Bounds without integrals for a particle on the 3-sphere

(a) A particle on the unit 3-sphere has H = −∇² + V with V = −6 cos²θ (ħ²/2m = 1), where θ is the angle from a pole. E₀ is its lowest energy. Enclose E₀ between the extremes of local energies.
(b) As in (a), with V = −10 cos²θ.
(c) As in (a), with V = −16 cos²θ.

Bounds are rounded outwards (lower ones down, upper ones up). Gaps and percentages come from the rounded numbers as printed.

(a) The ground state has no node, so work among functions of θ alone. Here ∇²ψ = ψ″ + 2ψ′ cot θ, with weight sin²θ. With c = cos θ ∈ [−1, 1], V = −6c².

The positive function φ = exp(−∫W dθ) has the local energy U = Hφ/φ = V + div W − W², where div W = W′ + 2W cot θ. Barta's inequality gives E₀ ≥ inf U. If φ has finite energy, its energy is an average of U, so E₀ ≤ sup U too.

With W = ac sin θ, U = a²c⁴ + (−a² + 4a − 6)c² − a, and inf U is largest near a = 1.57. For W = (3c/2) sin θ,
  div W = 6c² − 3/2 and W² = 9c²/4 − 9c⁴/4
  U = 9c⁴/4 − 9c²/4 − 3/2
  U + 33/16 = 9c⁴/4 − 9c²/4 + 9/16 = (9/4)(c² − 1/2)² ≥ 0
so E₀ ≥ −33/16 > −2.063.

The same form can make sup U small instead. For W = (3c/2) sin θ,
  div W = 6c² − 3/2 and W² = 9c²/4 − 9c⁴/4
  U = 9c⁴/4 − 9c²/4 − 3/2
  −3/2 − U = 9c²/4 − 9c⁴/4 = (9/4)c²(1 − c²) ≥ 0
so E₀ ≤ −3/2 = −1.5. Here φ is smooth and bounded.

With W = (bc³ + ac) sin θ, U = b²c⁸ + (2ab − b²)c⁶ + (a² − 2ab + 6b)c⁴ + (−a² + 4a − 3b − 6)c² − a, and inf U is largest near a = 1.77 and b = −0.399. For W = (179c/100 − 41c³/100) sin θ,
  div W = −123c⁴/50 + 839c²/100 − 179/100 and W² = −1681c⁸/10000 + 16359c⁶/10000 − 46719c⁴/10000 + 32041c²/10000
  U = 1681c⁸/10000 − 16359c⁶/10000 + 22119c⁴/10000 − 8141c²/10000 − 179/100
  U + 377/200 = (c² − 1/4)²[(1 − c²)(1107/800 − 1681c²/10000) + 267/6400] + (121/20480 − 7c²/1600) ≥ 0
so E₀ ≥ −377/200 = −1.885.

The same form can make sup U small instead. For W = (9c/5 − 9c³/20) sin θ,
  div W = −27c⁴/10 + 171c²/20 − 9/5 and W² = −81c⁸/400 + 729c⁶/400 − 243c⁴/50 + 81c²/25
  U = 81c⁸/400 − 729c⁶/400 + 54c⁴/25 − 69c²/100 − 9/5
  −9/5 − U = c²(c² − 2/3)²(621/400 − 81c²/400) ≥ 0
so E₀ ≤ −9/5 = −1.8. Here φ is smooth and bounded.

So −1.885 ≤ E₀ ≤ −1.800, a gap of 2.0% of the zero-point energy (4.17). Numerically (uncertified) E₀ ≈ −1.8341. On the same scale the lower bounds −2.063 and −1.885 miss it by 5.5% and 1.2%, and the upper bounds −1.500 and −1.800 by 8.0% and 0.82%.

(b) With c = cos θ ∈ [−1, 1], V = −10c².

With W = ac sin θ, U = a²c⁴ + (−a² + 4a − 10)c² − a, and inf U is largest near a = 2.37. For W = (5c/2) sin θ,
  div W = 10c² − 5/2 and W² = 25c²/4 − 25c⁴/4
  U = 25c⁴/4 − 25c²/4 − 5/2
  U + 65/16 = 25c⁴/4 − 25c²/4 + 25/16 = (25/4)(c² − 1/2)² ≥ 0
so E₀ ≥ −65/16 > −4.07.

The same form can make sup U small instead. For W = (5c/2) sin θ,
  div W = 10c² − 5/2 and W² = 25c²/4 − 25c⁴/4
  U = 25c⁴/4 − 25c²/4 − 5/2
  −5/2 − U = 25c²/4 − 25c⁴/4 = (25/4)c²(1 − c²) ≥ 0
so E₀ ≤ −5/2 = −2.5. Here φ is smooth and bounded.

With W = (bc³ + ac) sin θ, U = b²c⁸ + (2ab − b²)c⁶ + (a² − 2ab + 6b)c⁴ + (−a² + 4a − 3b − 10)c² − a, and inf U is largest near a = 3.00 and b = −0.889. For W = (49c/16 − 15c³/16) sin θ,
  div W = −45c⁴/8 + 241c²/16 − 49/16 and W² = −225c⁸/256 + 1695c⁶/256 − 3871c⁴/256 + 2401c²/256
  U = 225c⁸/256 − 1695c⁶/256 + 2431c⁴/256 − 1105c²/256 − 49/16
  U + 59/16 = (c² − 1/3)²[(1 − c²)(165/32 − 225c²/256) + 5/64] + (9/64)(c² − 5/9)² ≥ 0
so E₀ ≥ −59/16 > −3.69.

The same form can make sup U small instead. For W = (33c/10 − 6c³/5) sin θ,
  div W = −36c⁴/5 + 84c²/5 − 33/10 and W² = −36c⁸/25 + 234c⁶/25 − 1881c⁴/100 + 1089c²/100
  U = 36c⁸/25 − 234c⁶/25 + 1161c⁴/100 − 409c²/100 − 33/10
  −33/10 − U = c²(c² − 3/4)²(36/5 − 36c²/25) + c²/25 ≥ 0
so E₀ ≤ −33/10 = −3.3. Here φ is smooth and bounded.

So −3.69 ≤ E₀ ≤ −3.30, a gap of 6.0% of the zero-point energy (6.50). Numerically (uncertified) E₀ ≈ −3.504. On the same scale the lower bounds −4.07 and −3.69 miss it by 8.7% and 2.9%, and the upper bounds −2.50 and −3.30 by 15% and 3.1%.

(c) With c = cos θ ∈ [−1, 1], V = −16c².

With W = ac sin θ, U = a²c⁴ + (−a² + 4a − 16)c² − a, and inf U is largest near a = 3.29. For W = 3c sin θ,
  div W = 12c² − 3 and W² = 9c² − 9c⁴
  U = 9c⁴ − 13c² − 3
  U + 277/36 = 9c⁴ − 13c² + 169/36 = 9(c² − 13/18)² ≥ 0
so E₀ ≥ −277/36 > −7.70.

The same form can make sup U small instead. For W = 4c sin θ,
  div W = 16c² − 4 and W² = 16c² − 16c⁴
  U = 16c⁴ − 16c² − 4
  −4 − U = 16c² − 16c⁴ = 16c²(1 − c²) ≥ 0
so E₀ ≤ −4. Here φ is smooth and bounded.

With W = (bc³ + ac) sin θ, U = b²c⁸ + (2ab − b²)c⁶ + (a² − 2ab + 6b)c⁴ + (−a² + 4a − 3b − 16)c² − a, and inf U is largest near a = 4.47 and b = −1.47. For W = (13c/3 − 4c³/3) sin θ,
  div W = −8c⁴ + 64c²/3 − 13/3 and W² = −16c⁸/9 + 40c⁶/3 − 91c⁴/3 + 169c²/9
  U = 16c⁸/9 − 40c⁶/3 + 67c⁴/3 − 121c²/9 − 13/3
  U + 141/20 = (c² − 1/2)²(1 − c²)(88/9 − 16c²/9) + (5/9)(c² − 7/10)² ≥ 0
so E₀ ≥ −141/20 = −7.05.

The same form can make sup U small instead. For W = (6c − 3c³) sin θ,
  div W = −18c⁴ + 33c² − 6 and W² = −9c⁸ + 45c⁶ − 72c⁴ + 36c²
  U = 9c⁸ − 45c⁶ + 54c⁴ − 19c² − 6
  −47/8 − U = −9c⁸ + 45c⁶ − 54c⁴ + 19c² + 1/8 = c²(c² − 4/5)²(153/5 − 9c²) + (18/25)(c² − 73/180)² + 37/5625 ≥ 0
so E₀ ≤ −47/8 < −5.87. Here φ is smooth and bounded.

So −7.05 ≤ E₀ ≤ −5.87, a gap of 13% of the zero-point energy (9.32). Numerically (uncertified) E₀ ≈ −6.682. On the same scale the lower bounds −7.70 and −7.05 miss it by 11% and 3.9%, and the upper bounds −4.00 and −5.87 by 29% and 8.7%.